12 + 4 unequal charges on the sphere S² with the Yukawa repulsion exp(−2r)/r

16 classical particles lie on the unit sphere in ℝ³: 12 of kind A with charge q = 1 and 4 of kind B with charge q = 6. A pair at chord distance r has the energy qq′ times exp(−2r)/r. Enclose the lowest total energy E₀.

Bounds are rounded outwards (lower ones down, upper ones up). Unless stated otherwise, gaps come from the printed bounds.

Write exp(−2r)/r as f(t), with t = x·y = 1 − r²/2. The zonal polynomials of S² are P₁ = t, P₂ = (3t² − 1)/2, P₃ = (5t³ − 3t)/2, P₄ = (35t⁴ − 30t² + 3)/8, … By the addition theorem, Σ_ij z_i z_j P_k(t_ij) ≥ 0 for any weights z.

First take z = q. Then any h = Σ c_k P_k ≤ f with c₁, c₂, … ≥ 0 gives E₀ ≥ [1296c₀ − 156h(1)]/2, as Σq = 36 and Σq² = 156. That is the Delsarte–Yudin problem for M = 108/13 ≈ 8.308 equal particles. If their low multipoles vanished, a particle's partners would have Σ t^j = M⟨t^j⟩ − 1, with the uniform average ⟨t^j⟩, that is −1, 1.7692, −1, 0.6615, … The best h of degree m touches f at the nodes t of their Gauss or Radau rule, with weights w, and proves 78 Σ w f. The table uses the unrounded t and w.
m | t (w) | f(t) | lower bound
1 | −0.137 (7.31) | 0.03250 | 18.5
2 | −1 (1.69), 0.122 (5.62) | 0.009158, 0.05330 | 24.57
3 | −5/7 (2.93), 1/4 (4.38) | 0.01331, 0.07049 | 27.10

A single h touches f at the same t for all pairs, whatever their charges. Instead give pairs of the kinds a and b their own h_ab = c_ab + Σ G_k[a, b] P_k ≤ f. If the matrices G_k are positive semidefinite, each multipole term T_k = ½ Σ_ij q_i q_j G_k[a_i, a_j] P_k(t_ij) is nonnegative, and E is a constant plus Σ_pairs qq′(f − h_ab) + Σ T_k. A certificate of degree 4, checked in interval arithmetic, is
h_AA = 0.11271 + 0.2436 P₁ + 0.2296 P₂ + 0.1654 P₃ + 0.0758 P₄
h_AB = 0.09295 + 0.1605 P₁ + 0.1168 P₂ + 0.0534 P₃ + 0.0122 P₄
h_BB = 0.07075 + 0.1058 P₁ + 0.0595 P₂ + 0.0173 P₃ + 0.002 P₄
The G_k pass an exact positivity test, with determinants 1.3×10⁻⁵, 1.9×10⁻⁵, 9.9×10⁻⁶, 2.8×10⁻⁶. The constant is qq′c_ab for each pair, less ½q² Σ_k G_k[a, a] for each particle:
E₀ ≥ 66 × 0.11271 + 288 × 0.09295 + 216 × 0.07075 − 6 × 0.7144 − 72 × 0.1846 = 31.91286.

Semidefinite programs give the best certificates. The middle columns are the dual optimum's nearest shell with at least 0.05 partners, as t (partners), and are uncertified.
degree | A around A | A around B | B around B | lower bound | seconds
1 | 0.049 (11) | −0.091 (12) | −0.247 (3) | 19.0 | 0.05
2 | 0.386 (9.4) | 0.186 (8.29) | −0.06 (2.68) | 26.02 | 0.08
4 | 0.694 (4.74) | 0.365 (6.33) | −0.003 (2.25) | 31.94 | 0.1
5 | 0.727 (3.54) | 0.404 (6.53) | −0.018 (1.95) | 32.649 | 0.1
6 | 0.741 (2.86) | 0.441 (6.34) | 0.036 (1.27) | 33.135 | 0.2
10 | 0.745 (2.38) | 0.46 (6.51) | 0.05 (0.68) | 33.310 | 0.3
18 | 0.746 (2.37) | 0.46 (6.5) | 0.052 (0.69) | 33.314 | 0.6

The best of 800 numerical descents (point group D2d) has its nearest pairs in these ranges (up to four in a row).
pairs | t (partners) | energy of all such pairs
A around A | 0.77 to 0.74 (2), 0.63 (0.67), 0.21 (1.33), −0.03 (1.33) | 6.6243
A around B | 0.49 to 0.42 (6), 0.03 (1), −0.18 (2), −0.73 (2) | 21.0191
B around B | 0.04 (1), −0.52 (2) | 5.7913
So 33.314 ≤ E₀ ≤ 33.435. Relative to the upper bound, the gap is 19% with a single h of degree 3, and with matrices 43% at degree 1, 22% at 2, 4.5% at 4, 2.4% at 5, 0.90% at 6, 0.37% at 10 and 0.36% at 18.

From unrounded values, the last gap comes from f − h on AA pairs (35%), f − h on AB pairs (31%), T₄ (10%), T₇ (9%) and other terms, each no larger (15% in all). In the degree-18 certificate, the top eigenvectors of G₁, G₂, …, times the charges, weight a B 3.62, 2.71, 1.64, 0.54, −0.48, −1.32, −1.51 times as much as an A, against the charge ratio 6.